An infinite staggered square bilayer of As, with a cell of 4.9 bohr and model ions

The sheet has two perpendicular axes of 4.9 bohr, and each cell holds As at (0, 0, 1.7), (1/2, 1/2, −1.7), given as two fractions of those axes and a height z in bohr. The atoms are clamped model ions, with Z = 5, r_c = 0.9 for As. They repel as point charges, and attract an electron by −Z[erf(2r/r_c + 2) + erf(2r/r_c − 2)]/2r. Electrons, N = 10 per cell, move in all of three-dimensional space with kinetic energy p²/2 and repulsion 1/r (atomic units). Bound the ground-state energy per cell, e, in the limit of large periodic supercells. Then do the same for a second geometry (buckled honeycomb sheet), with N = 10. That sheet has two axes of 7.1 bohr at 120°, and each cell holds As at ±(1/3, 2/3, 0.9), given as two fractions of those axes and a height z in bohr.

Bounds are rounded outwards (lower ones down, upper ones up). Gaps, percentages and bounds on energy differences come from the printed numbers.

From below. Replace the repulsion by erf(r/s)/r with s = 1.5, which is smaller and has a positive Fourier transform. Its energy then lies above its tangent at any reference charge (Onsager). Neutralize each ion by Gaussian clouds ∝ exp(−r²/w²), with the charges 5 (w = 1.9). The electrons become independent, and a cloud of charge q adds q erf(r/√(w² + s²))/r to its ion's potential, which makes it short-ranged:

r | 0.4 | 0.9 | 2 | 3 | 4
As | 1.6 | −0.55 | −0.61 | −0.13 | −0.024

The constants per cell are −N/(s√π) = −3.761 for the electrons' self-energy, −9.167 for the clouds', and 1.049 from the leftover repulsions Σqq′ erfc(d/√(w² + w′² + s²))/d between sites at distance d. They come from these pairs, at unrounded d:

pair | d | number per cell | energy
As–As | 4.854 | 4 | 0.529
As–As | 4.900 | 4 | 0.497
As–As | 6.930 | 4 | 0.021
As–As | 8.461 | 8 | 0.002
others | – | – | 8×10⁻⁵

Neumann walls can only lower the levels, so cut space at a centred slab of thickness 14. Outside it the potential exceeds −0.0020, so nothing there lies below the Fermi level, −0.0420. Each screened ion's potential is negative from the walls on, so adding its mirror images lowers the potential inside and makes it periodic. Those bands are certified with 856 cosine and plane waves, where a Schur complement for the others costs 0.0043, and on 144 k-points, where concavity in k costs 0.029. With both allowances they sum to at least −3.117, and the occupied ones, with all but the farthest waves' part of that complement, are:

band | near k = 0 | sampled range | electrons | energy
1 | −0.713 | −0.713 to −0.389 | 2 | −1.171
2 | −0.492 | −0.492 to −0.346 | 2 | −0.869
3 | −0.219 | −0.325 to −0.168 | 2 | −0.518
4 | −0.013 | −0.259 to −0.013 | 1.94 | −0.348
5 | 0.022 | −0.156 to 0.022 | 1.5 | −0.141
6 | 0.031 | −0.106 to 0.060 | 0.56 | −0.040
The energies total −3.087. Concavity, the farthest waves and rounding take off another 0.030.

From above. Take Bloch orbitals that vanish on the walls (799 waves, periodic parts frozen around each of 36 k-points). Confining the electric field to the slab can only raise its energy (Thomson), which bounds the electrostatics by an Ewald sum over mirror images, whose cores only repel. The freezing damps exchange at separation r by no more than a factor 1 − (r/16)², and what lies beyond is negative and dropped.

trial state | kinetic | ions and Hartree ≤ | exchange ≤ | e ≤ | time
unpolarized | 4.510 | −13.770 | −2.760 | −12.02 | 13 s

The lower bound depends on the clouds as follows, each with its own s. The sums list the three constants in the order above, and gaps are relative to the trial state's exchange energy.

clouds | s | constants + bands | e ≥ | gap to −12.02, over 2.760 | time
points (w = 0) | 2.3 | −2.453 − 12.265 + 0.112 − 2.221 | −16.83 | 174% | 2 s
5 (w = 1.9) | 1.5 | −3.761 − 9.167 + 1.049 − 3.117 | −15.00 | 108% | 2 s

At fixed clouds, s trades two losses, measured here in the best trial state: the dropped repulsion erfc(r/s)/r, mirror images included, and the energy of the density's fluctuations about its mean.

s | dropped repulsion | fluctuations | constants + bands | e ≥
0.68 | 0.218 | 5.72 | −8.297 − 10.178 + 0.533 − 0.823 | −18.77
1 | 0.495 | 3.24 | −5.642 − 9.839 + 0.672 − 1.344 | −16.16
1.5 | 1.20 | 1.66 | −3.761 − 9.167 + 1.049 − 3.117 | −15.00
1.9 | 2.02 | 1.09 | −2.969 − 8.572 + 1.529 − 5.318 | −15.33
2.2 | 2.78 | 0.837 | −2.564 − 8.123 + 2.012 − 7.276 | −15.96

The walls can also be moved in. The spreads are the electrons' uncertified rms z.

slab | potential outside ≥ | e ≥ (Neumann) | spread | e ≤ (Dirichlet) | spread
10 | −0.088 | −15.11 | some at the floor | −11.86 | 2.09
12 | −0.015 | −15.02 | 2.13 | −11.99 | 2.17
14 | −0.0020 | −15.00 | 2.11 | −12.02 | 2.20

So −15.00 ≤ e ≤ −12.02, a gap of 0.298 per electron. Per cell it is 108% of the trial exchange energy and 25% of the upper bound's size. Narrowing the slab to 10 costs 0.11 below and 0.16 above, and there the proved floor outside, which is not sharp, limits the Fermi level. At s = 1.5 the two losses make up 40.3% and 55.7% of the gap, and the band sum's allowances 1.1%, which leaves 2.9% for the rest.

The second sheet. With s = 1.6 and the clouds 5 (w = 1.9), the pair terms include 0.719 from 3 As–As at 4.477, 0.028 from 6 As–As at 7.100 and 0.001 from 3 As–As at 8.394. In a slab of 12, the floor outside is −0.0037 and the bands fill to −0.0590:

band | near k = 0 | sampled range | electrons | energy
1 | −0.627 | −0.627 to −0.511 | 2 | −1.149
2 | −0.326 | −0.511 to −0.326 | 2 | −0.858
3 | −0.174 | −0.286 to −0.174 | 2 | −0.474
4 | −0.174 | −0.210 to −0.140 | 2 | −0.381
5 | −0.120 | −0.140 to −0.057 | 1.85 | −0.175
6 | −0.058 | −0.059 to 0.042 | 0.15 | −0.009
The energies total −3.046. Concavity, the farthest waves and rounding take off another 0.023.

trial state | kinetic | ions and Hartree ≤ | exchange ≤ | e ≤ | time
unpolarized | 4.294 | −13.706 | −2.703 | −12.11 | 8 s

clouds | s | constants + bands | e ≥ | gap to −12.11, over 2.703 | time
points (w = 0) | 2.4 | −2.351 − 11.754 + 0.140 − 2.529 | −16.50 | 162% | 5 s
5 (w = 1.9) | 1.6 | −3.526 − 9.020 + 0.748 − 3.069 | −14.87 | 102% | 5 s

s | dropped repulsion | fluctuations | constants + bands | e ≥
0.72 | 0.222 | 5.33 | −7.836 − 10.141 + 0.389 − 0.774 | −18.37
1.1 | 0.531 | 2.82 | −5.129 − 9.716 + 0.501 − 1.387 | −15.74
1.6 | 1.15 | 1.50 | −3.526 − 9.020 + 0.748 − 3.069 | −14.87
2 | 1.81 | 1.00 | −2.821 − 8.422 + 1.045 − 4.900 | −15.10
2.4 | 2.59 | 0.710 | −2.351 − 7.830 + 1.442 − 6.976 | −15.72

slab | potential outside ≥ | e ≥ (Neumann) | spread | e ≤ (Dirichlet) | spread
8 | −0.14 | −15.06 | some at the floor | −11.89 | 1.49
10 | −0.025 | −14.90 | 1.69 | −12.07 | 1.60
12 | −0.0037 | −14.87 | 1.64 | −12.11 | 1.66

So −14.87 ≤ e ≤ −12.11, a gap of 0.276 per electron. Per atom, the second energy minus the first lies between −1.43 and 1.45, though the upper bounds alone differ by −0.05.